Certifying the spin gap of a sawtooth ring of 5 triangles in the Hubbard model

The 10 sites have one orbital each, and the 15 bonds are 1–2–3–4–5, 1–5, 1–6, 1–7, 2–6, 2–8, 3–8, 3–9, 4–9, 4–10, 5–7 and 5–10. The Hamiltonian is H = −t Σ hᵢⱼ + U Σ nᵢ↑nᵢ↓, where hᵢⱼ = Σσ (c†ᵢσ cⱼσ + h.c.) hops along a bond. Here t = 1 and U = 1, so energies are in units of t.

For 11 electrons in this finite lattice model, E(S) is the lowest energy with total spin S. Which spin lies lowest, and by how much?

Bounds are rounded outwards (lower ones down, upper ones up). Gaps and percentages come from the rounded numbers.

The one-electron levels are −3.236, −1.956 (twice), −0.209 (twice), 1.236, 1.338 (twice) and 1.827 (twice), so 11 free electrons leave an open shell, with one in the orbital at 1.236. Site by site, the frontier orbital is (0.24, 0.24, 0.24, 0.24, 0.24, −0.38, −0.38, −0.38, −0.38, −0.38) at 1.236. The table has the first four of the five possible spins.

S | multiplets | free electrons | E(S) ≤ (Lanczos vector)
1/2 | 27,720 | −13.90 | −10.949
3/2 | 19,800 | −12.35 | −9.745
5/2 | 4,950 | −10.80 | −8.616
7/2 | 440 | −7.02 | −5.321

The trial states suggest Δ = E(3/2) − E(1/2) ≈ 1.204, but a positive lower bound on Δ needs a lower bound on E(3/2) above −10.949. We minimize ⟨H⟩ over moments for which ⟨A†B⟩ is a positive semidefinite matrix, and verify the dual solution in interval arithmetic. The sector enters as ⟨A†Z⟩ = 0 for Z = Σnᵢ − 11 and the total Sᶻ − S and S⁺, which annihilate a multiplet's top state. Moments are averaged over the 10 permutations of the sites that preserve H. Rung 0 draws A and B from 1, cᵢσ, nᵢ, nᵢ↑nᵢ↓, cᵢ↑cᵢ↓ and the spins Sᵢ, and each later rung adds a family, all together with adjoints, spin-rotated images and i ↔ j.

rung | added | moments | seconds | E(1/2) ≥ | E(3/2) ≥ | Δ ≥ | Δ ≤
0 | – | 85 and 85 | 0.1 | −12.788 | −11.329 | −0.380 | 3.043
1 | nᵢ↓cᵢ↑ on the 10 sites | 119 and 119 | 0.1 | −11.219 | −10.139 | 0.810 | 1.474
2 | Sᶻᵢcⱼ↑ + S⁻ᵢcⱼ↓ on the 15 bonds | 312 and 312 | 0.5 | −11.043 | −9.993 | 0.956 | 1.298
3 | Sᶻᵢcₖ↑ + S⁻ᵢcₖ↓ on the 20 pairs i, k two bonds apart | 810 and 810 | 4.0 | −11.006 | −9.928 | 1.021 | 1.261
4 | c†ⱼ↓cᵢ↑cᵢ↓ on the 15 bonds | 1262 and 1262 | 8.6 | −10.996 | −9.905 | 1.044 | 1.251
5 | nᵢcⱼ↑ on the 15 bonds | 1814 and 1814 | 24 | −10.977 | −9.867 | 1.082 | 1.232
6 | c†ᵢσ cⱼσ′ and cᵢσ cⱼσ′ on the 15 bonds | 2014 and 2014 | 28 | −10.975 | −9.864 | 1.085 | 1.230

Rung 1 is the first to prove Δ > 0, and the last bracket is 12% as wide as the expected gap. For the other spins, rung 0 without the condition on S⁺ gives E(S) ≥ −9.803 for all S ≥ 5/2. So the ground state is a doublet, and these bounds put every other spin at least 1.085 higher. The differences of each rung's two lower bounds, 1.080, 1.050, 1.078, 1.091, 1.110 and 1.111 from rung 1 on, are only estimates. At rung 6, a rotation-invariant mixture with only ⟨S²⟩ ≥ 15/4 has 936 moments and gives E(3/2) ≥ −10.804, a loss of 0.940. Keeping Sᶻ = 3/2 but dropping the condition on S⁺ gives −9.864, with no loss at these digits.

Some uncertified moments at rung 6, beside the symmetry-averaged trial states', are:

moment | S = 1/2, optimum | S = 1/2, trial | S = 3/2, optimum | S = 3/2, trial
⟨Sᶻ₁⟩ | 0.021 | 0.021 | 0.070 | 0.073
⟨Sᶻ₆⟩ | 0.079 | 0.079 | 0.230 | 0.227
⟨h₁₂⟩ | 0.850 | 0.843 | 0.939 | 0.934
⟨h₁₆⟩ | 0.947 | 0.953 | 0.752 | 0.753
electrons per orbital at −1.956 | 1.992 | 1.992 | 1.993 | 1.992
electrons per orbital at −0.209 | 1.973 | 1.980 | 1.486 | 1.487
electrons per orbital at 1.236 | 0.974 | 0.994 | 0.977 | 0.718
electrons per orbital at 1.338 | 0.042 | 0.022 | 0.522 | 0.655
electrons per orbital at 1.827 | 0.009 | 0.011 | 0.013 | 0.009

For other values of U the first rungs give these lower bounds on Δ.

U | E(1/2) ≤ | E(3/2) ≤ | difference | rung 1 | rung 2 | rung 3 | rung 4 | rung 5 | rung 6
−8 | −45.971 | −40.299 | 5.672 | 4.004 | 4.272 | 4.422 | 4.707 | 5.125 | 5.137
−2 | −20.637 | −18.532 | 2.105 | 1.529 | 1.600 | 1.647 | 1.754 | 1.896 | 1.909
2 | −8.303 | −7.422 | 0.881 | 0.046 | 0.445 | 0.554 | 0.599 | 0.661 | 0.665
4 | −3.952 | −3.501 | 0.451 | −1.114 | −0.253 | −0.120 | −0.046 | 0.050 | 0.055
8 | 2.228 | 2.385 | 0.157 | −2.062 | −0.748 | −0.660 | −0.582 | −0.414 | −0.403
16 | 11.539 | 11.605 | 0.066 | −2.348 | −0.866 | −0.803 | −0.702 | −0.450 | −0.438